Moment hierarchy for the spin-1/2 Heisenberg model on the columnar dimer cubic lattice, J = (1, 0.5, 0.2)

Spins 1/2 sit on the infinite columnar dimer cubic lattice. Its 3D cell has two sites (A1, A2), and A2(−1,0,0) is A2 shifted by (−1,0,0) cells. Each cell's six bonds form three symmetry classes:
class 1, J₁ = 1: A1–A2 (making dimers)
class 2, J₂ = 0.5: A1–A2(−1,0,0) (making dimers)
class 3, J₃ = 0.2: A1–A1(0,1,0), A1–A1(0,0,1), A2–A2(0,1,0), A2–A2(0,0,1) (making sheets)
H = Σ J Sᵢ·Sⱼ counts each bond once, with ħ = 1. Bound the ground-state energy per site, e.

Bounds and proved ranges are rounded outwards (lower ends down, upper ends up), and a tiny safety margin can shift even round values. Gaps and percentages come from the printed numbers.

Let c₁, c₂, c₃ be the means of ⟨S·S⟩ over each class. Then e = 0.5 c₁ + 0.25 c₂ + 0.4 c₃. Squares give a first bound. Their four-spin terms cancel by S×S = iS, and an unbonded pair is given its extreme S·S.
Let S be A1's spin, and L₁ the spin of A2, L₂ the spin of A2(−1,0,0) and L₃ the sum over A1(0,1,0), A1(0,−1,0), A1(0,0,1), A1(0,0,−1). For U = −1.77 S − 0.5 L₁ − 0.21 L₂ − 0.08 L₃ + iS×(L₁ + 0.42 L₂ + 0.16 L₃) and V = 0.89 + S·(L₁ + 0.42 L₂ + 0.16 L₃),
  0 ≤ U†·U + V² = 3.141775 + 5.09 S·L₁ + 2.625 S·L₂ + 1.0832 S·L₃ + L₁² + 0.84 L₁·L₂ + 0.32 L₁·L₃ + 0.1764 L₂² + 0.1344 L₂·L₃ + 0.0256 L₃².
On average S·L₁ = c₁, S·L₂ = c₂, S·L₃ = 4c₃, L₁² = 0.75, L₁·L₂ ≤ 0.25, L₁·L₃ ≤ 1, L₂² = 0.75, L₂·L₃ ≤ 1 and L₃² ≤ 6, so 5.09 c₁ + 2.625 c₂ + 4.3328 c₃ ≥ −4.842075.
Multiplying by 0.09232 gives e ≥ −0.44703 + R, with the remainder R = 0.0301 c₁ + 0.00766 c₂ − 0.000005 c₃ (rounded away from zero). Since c₁ ≥ −3/4, c₂ ≥ −3/4 and c₃ ≤ 1/4, R ≥ −0.02833. So e ≥ −0.4754.

Any state bounds e from above. These repeat a unit along the given cell vectors, perhaps with commuting or disjoint gates on top, so that interval arithmetic can evaluate them on the infinite lattice.
optimized unit | repeated by | e ≤
four unentangled spins | (1,0,0) (0,1,1) (0,1,−1) | −0.2875 + 10⁻⁶
four spins with 12 commuting gates exp(−iθSᶻSᶻ), one a bond, in local axes | (1,0,0) (0,1,1) (0,1,−1) | −0.3948
one 16-site cluster | (1,0,2) (1,0,−2) (0,2,0) | −0.3956
one 16-site cluster joined by four 4-site gates | (1,0,2) (1,0,−2) (0,2,0) | −0.4015

The matrix ⟨P†Q⟩ over any list of operators is positive semidefinite in every state. A ground state averaged over symmetries keeps its energy, so entries can be equated under translations and 16 point operations, and many vanish or coincide by spin symmetries and time reversal. Optimizing over the remaining entries, or moments, is a semidefinite program, whose dual certificate is verified in interval arithmetic. The list is centred on A1, with 1 included, and reach is the sum of an operator's sites' distances from the centre, in bonds. For example, with A1, A2, A2(−1,0,0) as sites 0 to 2, the matrix's real part, summed over components, includes
P \ Q | S₀ | S₁ | S₂ | iS₀×S₁ | iS₀×S₂
S₀ | 3/4 | c₁ | c₂ | −c₁ | −c₂
S₁ | c₁ | 3/4 | ⟨S₁·S₂⟩ | c₁ | 0
S₂ | c₂ | ⟨S₁·S₂⟩ | 3/4 | 0 | c₂
iS₀×S₁ | −c₁ | c₁ | 0 | 3/8 − (1/2)c₁ | (1/2)⟨S₁·S₂⟩
iS₀×S₂ | −c₂ | 0 | c₂ | (1/2)⟨S₁·S₂⟩ | 3/8 − (1/2)c₂

rung | operators added (how many) | moments | e ≥ | relative gap to −0.4015 | uncertified c₁, c₂, c₃ | seconds
1 | Sᵢ to reach 1 (7) | 8 | −0.8626 | 115% | −0.75, −0.75, −0.75 | <0.1
2 | Sᵢ to reach 3 (63) | 69 | −0.8626 | 115% | −0.75, −0.75, −0.75 | <0.1
3 | Sᵢ·Sⱼ on bonds to reach 3 (36) | 128 | −0.5628 | 40% | −0.56, −0.47, −0.41 | <0.1
4 | Sᵢ×Sⱼ on bonds to reach 5 (114) | 543 | −0.4233 | 5.4% | −0.58, −0.26, −0.17 | 0.5
5 | rank-2 SᵢSⱼ on bonds to reach 3 (36) | 543 | −0.4233 | 5.4% | −0.58, −0.26, −0.17 | 0.5
6 | products of spins two steps apart to reach 2 (99) | 1281 | −0.4199 | 4.6% | −0.59, −0.25, −0.16 | 1
7 | three-spin products to reach 2 (60) | 1387 | −0.4191 | 4.4% | −0.59, −0.24, −0.16 | 2
8 | Sᵢ to reach 4 (129); Sᵢ·Sⱼ on bonds to reach 7 (264); rank-2 SᵢSⱼ on bonds to reach 5 (114); three-spin products to reach 4 (228) | 4135 | −0.4168 | 3.8% | −0.60, −0.23, −0.15 | 26
Rank 2 is the symmetric traceless part of the tensor product, and pairs two steps apart get all three products. Three-spin products live on connected triples, as Sᵢ(Sⱼ·Sₖ) and Sᵢ·(Sⱼ×Sₖ). The levels of a two-arm star require c₁ + c₂ ≥ −1, but rungs 1, 2 and 3 have −1.50, −1.50 and −1.03. Rung 4 has −0.84.

Starting from rung 7's −0.4191, each group of operators is either dropped or extended by one shell, and the extensions' gains were used to choose rung 8:
operators | e ≥ if dropped | next reach (how many) | moments | e ≥ if extended
Sᵢ | −0.4300 | 4 (129) | 1912 | −0.4178
Sᵢ·Sⱼ on bonds | −0.4191 | 5 (114) | 1735 | −0.4191
Sᵢ×Sⱼ on bonds | −0.4306 | 7 (264) | 2568 | −0.4174
rank-2 SᵢSⱼ on bonds | −0.4191 | 5 (114) | 1735 | −0.4191
products of spins two steps apart | −0.4208 | not run | – | –
three-spin products | −0.4199 | 3 (180) | 1690 | −0.4181
Dropping Sᵢ×Sⱼ on bonds costs most, 0.0115 or 65% of that rung's gap. Of the extensions that were run, that of Sᵢ×Sⱼ on bonds gains most, 0.0017 or 9.7% of that rung's gap. Adding Sᵢ·Sⱼ on bonds gained 0.2998 at first, but none of that is lost by dropping them now.

Rung 8 raises the −0.4754 worked out above to −0.4168, with a separate certificate that isn't printed. So −0.4168 ≤ e ≤ −0.4015, which is 0.1140 to 0.1293 below the unentangled state's −0.2875. Quantum Monte Carlo on 1200 sites at temperature 1/40 gives an uncertified −0.4092 ± 0.0001, 50% of the way from the lower bound to the upper. Minimizing and maximizing a mean under rung 7 and e ≤ −0.4015 bounds it too.
symmetry-averaged mean | rung 8, uncertified | best trial state | proved range
c₁ | −0.596 | −0.592 | −0.727 to −0.431
c₂ | −0.229 | −0.200 | −0.414 to −0.042
c₃ | −0.155 | −0.139 | −0.258 to −0.035
S·S on A1–A2(0,1,0) (2 steps) | 0.136 | not run | 0.031 to 0.214
S·S on A1–A1(0,1,1) (2 steps) | 0.105 | not run | −0.058 to 0.205
S·S on A1–A2(0,1,1) (3 steps) | −0.107 | not run | −0.235 to 0.064
S·S on A1–A2(−1,1,1) (3 steps) | −0.107 | not run | not run
S·S on A1–A1(1,1,1) (4 steps) | 0.107 | not run | not run

At other values of J₃, rung 7 and a state with commuting gates, its repeating unit and angles chosen afresh for each row, give these bounds, beside the rung's uncertified means:
J₃ | e ≥ | e ≤ | relative gap | c₁ | c₂ | c₃ | S·S on A1–A2(0,1,0)
−0.4 | −0.4786 | −0.4559 | 5.0% | −0.51 | −0.28 | 0.19 | −0.21
−0.2 | −0.4134 | −0.3904 | 5.9% | −0.61 | −0.23 | 0.12 | −0.13
0 | −0.3895 | −0.3749 | 3.9% | −0.71 | −0.13 | 0.00 | 0.00
0.4 | −0.5047 | −0.4775 | 5.7% | −0.47 | −0.27 | −0.25 | 0.20
0.6 | −0.6146 | −0.5830 | 5.4% | −0.40 | −0.26 | −0.29 | 0.22
1 | −0.8611 | −0.8172 | 5.4% | −0.32 | −0.24 | −0.32 | 0.22